Building the Kantorovich potential of five dipoles on 13 sites of a square lattice

A finite lattice model has five dipoles, at most one per site. The sites are A (2,0), B (3,0), C (4,0), D (2,1), E (3,1), F (4,1), G (0,2), H (1,2), J (2,2), K (3,2), L (4,2), M (2,3), P (3,3):

      A B C
      D E F
  G H J K L
      M P

The dipolar pair energy 216/r³ is rounded to w = 216, 76, 27, 19, 10, 8, 7, 5, 3, 3, 2 at squared distances r² = 1, 2, 4, 5, 8, 9, 10, 13, 16, 17, 20. The mean occupations are ρ = A 0.2, B 0.2, C 0.1, D 0.4, E 0.4, F 0.2, G 0.4, H 0.7, J 0.5, K 0.8, L 0.3, M 0.4, P 0.4. A plan is a mixture of configurations (lists of occupied sites) with these means, and V is the least mean repulsion of any plan. No quantum state with these occupations has less.

The pair energies are
    B   C   D   E   F  G   H   J   K   L   M   P
A 216  27 216  76  19 10  19  27  19  10   8   7
B     216  76 216  76  5  10  19  27  19   7   8
C          19  76 216  2   5  10  19  27   5   7
D             216  27 19  76 216  76  19  27  19
E                 216  7  19  76 216  76  19  27
F                      3   7  19  76 216  10  19
G                        216  27   8   3  19   7
H                            216  27   8  76  19
J                                216  27 216  76
K                                    216  76 216
L                                         19  76
M                                            216

Given any potential u on the sites, call a configuration's repulsion minus its sum of u its net energy. If c is the lowest of the 1287 net energies, averaging gives V ≥ c + Σ u_i ρ_i. Start from the Hartree potential Σ_{j≠i} w_ij ρ_j, rounded: u = A 222, B 249, C 167, D 406, E 464, F 291, G 197, H 302, J 591, K 455, L 321, M 346, P 362. The lowest is EGJLP, with c = 402 − 464 − 197 − 591 − 321 − 362 = −1533, so V ≥ −1533 + 1846.3 = 313.3.

If every lowest configuration has at most k dipoles in a set S, but ρ(S) > k, raising u on S by δ gains δ(ρ(S) − k), until a fuller configuration ties. Each step scans many sets for an S with a large gain. It lists the configurations that are lowest, then one that ties with them soonest and its present net energy.
1. S = HJKM has ρ = 2.4 but gets 1 from EGJLP. EGJLM has 2 there, at 489 − 464 − 197 − 591 − 321 − 346 = −1430, so δ = 103. Now u = (222, 249, 167, 406, 464, 291, 197, 405, 694, 558, 321, 449, 362), c = −1636, V ≥ 457.5.
2. S = ABCGHJK has ρ = 2.9 but gets 2 from EGJLM, EGJLP. AEGJP has 3 there, at 340 − 222 − 464 − 197 − 694 − 362 = −1599, so δ = 37. Now u = (259, 286, 204, 406, 464, 291, 234, 442, 731, 595, 321, 449, 362), c = −1710, V ≥ 490.8.
3. S = CGHJK has ρ = 2.5 but gets 2 from AEGJP, EGJLM, EGJLP. CDHKM has 3 there, at 406 − 204 − 406 − 442 − 595 − 449 = −1690, so δ = 20. Now u = (259, 286, 224, 406, 464, 291, 254, 462, 751, 615, 321, 449, 362), c = −1750, V ≥ 500.8.
4. S = GHKP has ρ = 2.3 but gets at most 2 from AEGJP, CDHKM, EGJLM, EGJLP. BGJKP has 3 there, at 609 − 286 − 254 − 751 − 615 − 362 = −1659, so δ = 91. Now u = (259, 286, 224, 406, 464, 291, 345, 553, 751, 706, 321, 449, 453), c = −1932, V ≥ 528.1.
5. S = EGHK has ρ = 2.3 but gets 2 from AEGJP, BGJKP, CDHKM, EGJLP. EGHKM has 4 there, at 683 − 464 − 345 − 553 − 706 − 449 = −1834, so δ = 98/2 = 49. Now u = (259, 286, 224, 406, 513, 291, 394, 602, 751, 755, 321, 449, 453), c = −2030, V ≥ 542.8.
6. S = KL has ρ = 1.1 but gets at most 1 from AEGJP, BGJKP, CDHKM, EGHKM, EGJLP. BGJKL has 2 there, at 567 − 286 − 394 − 751 − 755 − 321 = −1940, so δ = 90. Now u = (259, 286, 224, 406, 513, 291, 394, 602, 751, 845, 411, 449, 453), c = −2120, V ≥ 551.8.
7. S = ABCDEFGHKLP has ρ = 4.1 but gets 4 from BGJKL, BGJKP, CDHKM, EGHKM, EGJLP. CDHKP has 5 there, at 483 − 224 − 406 − 602 − 845 − 453 = −2047, so δ = 73. Now u = (332, 359, 297, 479, 586, 364, 467, 675, 751, 918, 484, 449, 526), c = −2412, V ≥ 559.1.
8. S = DEJK has ρ = 2.1 but gets 2 from BGJKL, BGJKP, CDHKM, CDHKP, EGHKM, EGJLP. AEGJK has 3 there, at 682 − 332 − 586 − 467 − 751 − 918 = −2372, so δ = 40. Now u = (332, 359, 297, 519, 626, 364, 467, 675, 791, 958, 484, 449, 526), c = −2492, V ≥ 563.1.
9. S = ABDEFHJKLMP has ρ = 4.5 but gets 4 from AEGJK, BGJKL, BGJKP, CDHKM, CDHKP, EGHKM, EGJKP, EGJLP. DFHKM has 5 there, at 478 − 519 − 364 − 675 − 958 − 449 = −2487, so δ = 5. Now u = (337, 364, 297, 524, 631, 369, 467, 680, 796, 963, 489, 454, 531), c = −2512, V ≥ 565.6.
10. S = ADGHJKLMP has ρ = 4.1 but gets 4 from AEGJK, BGJKL, BGJKP, CDHKM, CDHKP, DFHKM, EGHKM, EGJKP, EGJLP. DHKLM has 5 there, at 620 − 524 − 680 − 963 − 489 − 454 = −2490, so δ = 22. Now u = (359, 364, 297, 546, 631, 369, 489, 702, 818, 985, 511, 476, 553), c = −2600, V ≥ 567.8.
11. S = HJ has ρ = 1.2 but gets 1 from AEGJK, BGJKL, BGJKP, CDHKM, CDHKP, DFHKM, DHKLM, EGHKM, EGJKP, EGJLP. EGHJK has 2 there, at 1028 − 631 − 489 − 702 − 818 − 985 = −2597, so δ = 3. Now u = (359, 364, 297, 546, 631, 369, 489, 705, 821, 985, 511, 476, 553), c = −2603, V ≥ 568.4.
12. S = AHJMP has ρ = 2.2 but gets at most 2 from AEGJK, BGJKL, BGJKP, CDHKM, CDHKP, DFHKM, DHKLM, EGHJK, EGHKM, EGJKP, EGJLP. AEHKM has 3 there, at 555 − 359 − 631 − 705 − 985 − 476 = −2601, so δ = 2. Now u = (361, 364, 297, 546, 631, 369, 489, 707, 823, 985, 511, 478, 555), c = −2607, V ≥ 568.8.
13. S = ABCFGHL has ρ = 2.1 but gets at most 2 from AEGJK, AEHKM, BGJKP, CDHKM, CDHKP, DFHKM, DHKLM, EGHJK, EGHKM, EGJKP, EGJLP, EHJLP. AGJKL has 3 there, at 563 − 361 − 489 − 823 − 985 − 511 = −2606, so δ = 1. Now u = (362, 365, 298, 546, 631, 370, 490, 708, 823, 985, 512, 478, 555), c = −2609, V ≥ 568.9.

No set is short now, yet the lowest configurations still can't be mixed into ρ. Maximizing over all potentials at once, a linear program, gives u = (369, 368, 296, 550, 626, 368, 497, 715, 823, 972, 507, 478, 554), c = −2605 and V ≥ 569.3. Its lowest configurations do yield a plan, which attains that bound:
probability | configuration | repulsion | sum of u
0.2 | DFHKM | 27 + 76 + 76 + 27 + 7 + 76 + 10 + 27 + 76 + 76 = 478 | 3083
0.1 | AEHKM | 76 + 19 + 19 + 8 + 19 + 216 + 19 + 27 + 76 + 76 = 555 | 3160
0.1 | AGJKL | 10 + 27 + 19 + 10 + 27 + 8 + 3 + 216 + 27 + 216 = 563 | 3168
0.1 | BDHKP | 76 + 10 + 27 + 8 + 76 + 76 + 19 + 27 + 19 + 216 = 554 | 3159
0.1 | BGJKP | 5 + 19 + 27 + 8 + 27 + 8 + 7 + 216 + 76 + 216 = 609 | 3214
0.1 | CDHKM | 19 + 5 + 19 + 5 + 76 + 76 + 27 + 27 + 76 + 76 = 406 | 3011
0.1 | EGHJK | 7 + 19 + 76 + 216 + 216 + 27 + 8 + 216 + 27 + 216 = 1028 | 3633
0.1 | EGJLP | 7 + 76 + 76 + 27 + 27 + 3 + 7 + 27 + 76 + 76 = 402 | 3007
0.1 | EHJLP | 19 + 76 + 76 + 27 + 216 + 8 + 19 + 27 + 76 + 76 = 620 | 3225
Hence V = 0.2·478 + 0.1·555 + 0.1·563 + 0.1·554 + 0.1·609 + 0.1·406 + 0.1·1028 + 0.1·402 + 0.1·620 = 569.3, which is 353.27 below the mean field, Σ_{i<j} w_ij ρ_i ρ_j = 922.57. Relative to that 353.27, the gap was 72% initially, 19% after step 3, 2.9% after step 7, 0.42% after step 10 and 0.11% after step 13.

A state with this density exceeds V by its mean net energy above c. The next configurations are BGHJK (1 above), CDHKP (1 above), AFHJK (3 above), AGJKP (3 above), DHKLM (3 above) and EGHKP (3 above). So any state with this density, quantum or classical, whose repulsion is at most 569.4 has at least 90% of its probability on the 14 lowest ones.